BC₄²⁸⁺ as a regular pentagon: a lower bound from the local energy, built term by term

An electron moves around these fixed nuclei, with positions (x, y, z) in bohr:
  1: charge 5 at (0.297, 0, 0)
  2: charge 6 at (0.109, 0.259, 0)
  3: charge 6 at (−0.195, 0.16, 0)
  4: charge 6 at (−0.195, −0.16, 0)
  5: charge 6 at (0.109, −0.259, 0)
E is the ground-state energy. In atomic units, without the constant repulsion between the nuclei, H = −∇²/2 + V, where V is the sum over the nuclei of −(charge)/(distance from the nucleus). Write Δ for ∇².
A variational calculation with many Gaussians gives E ≈ −87.20 (computed). The task is to prove a lower bound without a basis set.

Terms that are alike share a coefficient, and are written as sums:
  Σ is over all the nuclei
  Σ_A is over nucleus 1
  Σ_B is over nuclei 2 and 5
  Σ_C is over nuclei 3 and 4
  Σ_K is over the pairs (1, 2) and (1, 5), 0.32 apart
  Σ_L is over the pairs (2, 3) and (5, 4), 0.32 apart
Inside a sum, a is the electron's distance from the first nucleus and b from the second. So |∇a| = 1 and Δa = 2/a, and c = ∇a·∇b is the cosine of the angle between the directions to the two nuclei. Also r² = x² + y² + z².

The local energy of φ = exp(−S) is
  W = Hφ/φ = V + ΔS/2 − |∇S|²/2.
For any state ψ, integration by parts gives ⟨ψ|H − W|ψ⟩ = ∫|∇ψ − ψ∇φ/φ|²/2 ≥ 0, so E ≥ inf W (Barta's inequality). Here S must be finite inside the region. It may have cusps, but no kink across a surface, which would add a delta function to W. W is concave in the coefficients of S, so optimizing them is a convex problem with one constraint for each configuration, and only a few constraints are active. Adding a multiple of f to S changes W at the rate Δf/2 − ∇S·∇f. It can raise the best bound by at most its coefficient times the sum of these rates, weighted by the active constraints' Lagrange multipliers. Limits are for ε → 0⁺. Where W diverges, the constraint is that its leading coefficient is not negative, and the rates are those of that coefficient. The rates use the printed coefficients. Multipliers and optimized values are only computed. The multipliers add up to 1, apart from those where W diverges, and negligible ones are left out. “Proved” means that W ≥ the bound was verified for all configurations by interval arithmetic on boxes, with 1/r as a coordinate far away, and with each pole bounded through its coefficient. Proved bounds are rounded down, and the gaps and their percentages come from the bounds and E as printed.

Start with S = α Σ_A(a) + β Σ_B(a) + γ Σ_C(a), a product of orbitals on all the nuclei. W's poles at the nuclei must not be negative, so α ≥ 5, β ≥ 6 and γ ≥ 6. But far away all the ∇a are parallel, so |∇S|² tends to at least 841, and the best bound is only −841/2. S needs each cusp only near its own nucleus.

Each new term comes from a scan of simple ones, with additive constants sized from the variational calculation. Every candidate in turn is added, with all the coefficients roughly optimized, and one is picked by how close its bound comes to the computed E, with a penalty for a long formula. The other candidates shown are sampled afterwards, favouring those that gain, but leaving out any that beat it or nearly tie. Pairs of the candidates shown are tried too, though some may be skipped. A pair is kept only if it looks clearly better than those tried that include the term picked and have no tiny coefficient. The search also tries dropping a term that it added earlier, or changing any additive constant in it. These tries are reported only when they are adopted.

Round 1. About 270 candidates are tried for a term δf, including these:
  f = ln(Σ(exp(−5a))), for which, with m for the sum, ∇m = Σ((−5 exp(−5a))∇a), Δm = Σ((25 − 10/a) exp(−5a)) and Δf = Δm/m − |∇m|²/m².
  f = Σ_B(ln(0.1 + a²)), Δf = Σ_B(6/(0.1 + a²) − 4a²/(0.1 + a²)²).
  f = Σ_B(1/(0.01 + a²)), Δf = Σ_B(8a²/(0.01 + a²)³ − 6/(0.01 + a²)²).
  f = Σ_K(ln(0.1 + (a − b)²)), Δf = Σ_K(4(a − b)/(a(0.1 + (a − b)²)) − 4(a − b)/(b(0.1 + (a − b)²)) + 4(1 − c)/(0.1 + (a − b)²) + 8(a − b)²(c − 1)/(0.1 + (a − b)²)²).
  f = Σ_K((a − b)²/(a + b)²), Δf = Σ_K(4(a − b)/(a(a + b)²) − 4(a − b)/(b(a + b)²) + 4(1 − c)/(a + b)² − 4(a − b)²/(a(a + b)³) − 4(a − b)²/(b(a + b)³) + 12(1 + c)(a − b)²/(a + b)⁴).
With all the coefficients optimized again:
  f | best δ | bound
  ln(Σ(exp(−5a))) | −1.8 | −90.1
  Σ_B(ln(0.1 + a²)) | no gain (meaning under about 1% of what is left to gain)
  Σ_B(1/(0.01 + a²)) | no gain
  Σ_K(ln(0.1 + (a − b)²)) | −1.9 | −149.2
  Σ_K((a − b)²/(a + b)²) | −1.5 | −195.3
Keep ln(Σ(exp(−5a))), so that S = α Σ_A(a) + β Σ_B(a) + γ Σ_C(a) + δ ln(Σ(exp(−5a))).
With δ = −1.82, γ = 0.36, β = 0.7 and α = −0.44, E ≥ −90.2 is proved, which leaves a gap of 3.0 to the computed E.
At the optimum, the active constraints are:
  (1) (−0.02, 0, 0.1), 0.26 from nuclei 3 and 4: multiplier 0.63
  (2) (0.184, 0.313, 0), 0.092 from nucleus 2: multiplier 0.21
  (3) (−0.24, 0.2, 0), 0.060 from nucleus 3: multiplier 0.16

Round 2. About 230 candidates are tried for a term ηf, including these:
  f = x²y²/(0.1 + r²)², Δf = 2x²/(0.1 + r²)² + 2y²/(0.1 + r²)² − 44x²y²/(0.1 + r²)³ + 24r²x²y²/(0.1 + r²)⁴.
  f = ln(Σ(1/(0.5 + a))), for which, with m for the sum, ∇m = Σ((−1/(0.5 + a)²)∇a), Δm = Σ(2/(0.5 + a)³ − 2/(a(0.5 + a)²)) and Δf = Δm/m − |∇m|²/m².
  f = Σ_C(a²/(0.2 + a)), Δf = Σ_C(6/(0.2 + a) − 6a/(0.2 + a)² + 2a²/(0.2 + a)³).
  f = Σ_K(ln(0.05 + ab)), Δf = Σ_K(2a/(b(0.05 + ab)) + 2b/(a(0.05 + ab)) + 2c/(0.05 + ab) − a²/(0.05 + ab)² − b²/(0.05 + ab)² − 2abc/(0.05 + ab)²).
With all the coefficients optimized again:
  f | rates at (1), (2), (3) | weighted sum | best η | bound
  x²y²/(0.1 + r²)² | 0.033, −5.1, −6.0 | −2.0 | −0.49 | −89.47
  ln(Σ(1/(0.5 + a))) | −1.3, 4.1, 1.3 | 0.25 | 2.0 | −89.52
  Σ_C(a²/(0.2 + a)) | 4.3, −13, 1.6 | 0.24 | no gain
  Σ_K(ln(0.05 + ab)) | 12, −18, −45 | −3.4 | −0.057 | −89.95
Keep x²y²/(0.1 + r²)², so that S = α Σ_A(a) + β Σ_B(a) + γ Σ_C(a) + δ ln(Σ(exp(−5a))) + ηx²y²/(0.1 + r²)².
With η = −0.5, δ = −1.76, γ = 0.42, β = 0.8 and α = −0.5, E ≥ −89.6 is proved, which leaves a gap of 2.4.

Round 3. About 230 candidates are tried for a term ζf, including these:
  f = ln(Σ(1/(1 + a)⁴)), for which, with m for the sum, ∇m = Σ((−4/(1 + a)⁵)∇a), Δm = Σ(20/(1 + a)⁶ − 8/(a(1 + a)⁵)) and Δf = Δm/m − |∇m|²/m².
  f = ln(Σ(1/(1 + a)²)), for which, with m for the sum, ∇m = Σ((−2/(1 + a)³)∇a), Δm = Σ(6/(1 + a)⁴ − 4/(a(1 + a)³)) and Δf = Δm/m − |∇m|²/m².
  f = Σ_L(ln(a² + b²)), Δf = Σ_L(12/(a² + b²) − 4a²/(a² + b²)² − 4b²/(a² + b²)² − 8abc/(a² + b²)²).
  f = y²/√(0.01 + r²), Δf = −7y²/((0.01 + r²)√(0.01 + r²)) + 3r²y²/((0.01 + r²)²√(0.01 + r²)) + 2/√(0.01 + r²).
  f = ln(Σ(1/(0.5 + a))).
  f = Σ_B(ln(0.5 + a)), Δf = Σ_B(2/(a(0.5 + a)) − 1/(0.5 + a)²).
With all the coefficients optimized again:
  f | best ζ | bound
  ln(Σ(1/(1 + a)⁴)) | 0.72 | −89.28
  ln(Σ(1/(1 + a)²)) | 1.7 | −89.13
  Σ_L(ln(a² + b²)) | −0.022 | −89.40
  y²/√(0.01 + r²) | 0.047 | −89.42
  ln(Σ(1/(0.5 + a))) | 2.0 | −89.11
  Σ_B(ln(0.5 + a)) | −0.75 | −89.03
Keep Σ_B(ln(0.5 + a)), so that S = α Σ_A(a) + β Σ_B(a) + γ Σ_C(a) + δ ln(Σ(exp(−5a))) + ηx²y²/(0.1 + r²)² + ζ Σ_B(ln(0.5 + a)).
With ζ = −0.8, η = −0.5, δ = −1.83, γ = 0.3, β = 1.9 and α = −0.76, E ≥ −89.06 is proved, which leaves a gap of 1.9.
At the optimum, the active constraints are:
  (1) (0.05, 0, 0), 0.25 from nucleus 1: multiplier 0.52
  (2) (0.11, 0.35, 0), 0.091 from nucleus 2: multiplier 0.24
  (3) (−0.297, 0.137, 0), 0.10 from nucleus 3: multiplier 0.2
  (4) (0.36, 0, 0), 0.063 from nucleus 1: multiplier 0.04

Round 4. About 220 candidates are tried for a term κf, including these:
  f = 1/Σ(a), for which, with m for the sum, ∇m = Σ((1)∇a), Δm = Σ(2/a) and Δf = 2|∇m|²/m³ − Δm/m².
  f = ln(0.2 Σ_A(exp(−6a)) + Σ_B(exp(−6a)) + Σ_C(exp(−6a))).
  f = ln(Σ_A(exp(−3a)) + 0.03 Σ_B(exp(−3a)) + Σ_C(exp(−3a))).
  f = Σ_K((a − b)⁴), Δf = Σ_K(8(a − b)³/a − 8(a − b)³/b + 24(1 − c)(a − b)²).
  f = ln(Σ_A(exp(−8a)) + 0.03 Σ_B(exp(−8a)) + Σ_C(exp(−8a))).
  f = (x³ − 3xy²)/(0.1 + r²)², Δf = −36x³/(0.1 + r²)³ + 108xy²/(0.1 + r²)³ + 24r²x³/(0.1 + r²)⁴ − 72r²xy²/(0.1 + r²)⁴.
With all the coefficients optimized again:
  f | rates at (1), (2), (3), (4) | weighted sum | best κ | bound
  1/Σ(a) | −9.8, 7.7, 6.7, 6.8 | −1.6 | −0.076 | −88.95
  ln(0.2 Σ_A(exp(−6a)) + Σ_B(exp(−6a)) + Σ_C(exp(−6a))) | −3.6, 4.1, 7.2, 12 | 1.0 | 0.35 | −88.94
  ln(Σ_A(exp(−3a)) + 0.03 Σ_B(exp(−3a)) + Σ_C(exp(−3a))) | −6.2, 16, 3.5, −6.3 | 1.1 | 0.42 | −88.80
  Σ_K((a − b)⁴) | 0.0064, −0.66, 0.021, −1.5 | −0.21 | −1.7 | −88.84
  ln(Σ_A(exp(−8a)) + 0.03 Σ_B(exp(−8a)) + Σ_C(exp(−8a))) | 2.8, 44, 2.7, −47 | 11 | 0.071 | −88.63
  (x³ − 3xy²)/(0.1 + r²)² | −2.6, 40, 38, −61 | 13 | 0.015 | −88.92
Keep ln(Σ_A(exp(−8a)) + 0.03 Σ_B(exp(−8a)) + Σ_C(exp(−8a))), so that S = α Σ_A(a) + β Σ_B(a) + γ Σ_C(a) + δ ln(Σ(exp(−5a))) + ηx²y²/(0.1 + r²)² + ζ Σ_B(ln(0.5 + a)) + κ ln(Σ_A(exp(−8a)) + 0.03 Σ_B(exp(−8a)) + Σ_C(exp(−8a))).
With κ = 0.07, ζ = −1, η = −0.5, δ = −1.96, γ = 0.4, β = 1.83 and α = −0.5, E ≥ −88.69 is proved, which leaves a gap of 1.5.

So far, S = −0.5 Σ_A(a) + 1.83 Σ_B(a) + 0.4 Σ_C(a) − 1.96 ln(Σ(exp(−5a))) − 0.5x²y²/(0.1 + r²)² − Σ_B(ln(0.5 + a)) + 0.07 ln(Σ_A(exp(−8a)) + 0.03 Σ_B(exp(−8a)) + Σ_C(exp(−8a)))
gives E ≥ −88.69. The gap is 1.7% of the binding energy, −E.

The search went further. Those steps are left out, as each gained little or was not proved, but they did lead to a better bound. The best one proved is E ≥ −88.37, which leaves a gap of 1.2, and comes from
  S = −0.3 Σ_A(a) + 1.59 Σ_B(a) + 0.5 Σ_C(a) − 2.06 ln(Σ(exp(−5a))) − 0.54x²y²/(0.1 + r²)² − Σ_B(ln(0.5 + a)) + 0.13 ln(Σ_A(exp(−8a)) + 0.03 Σ_B(exp(−8a)) + Σ_C(exp(−8a))) − 0.009(x³ − 3xy²)/(0.05 + r²)² + 0.1y²/√(0.1 + r²).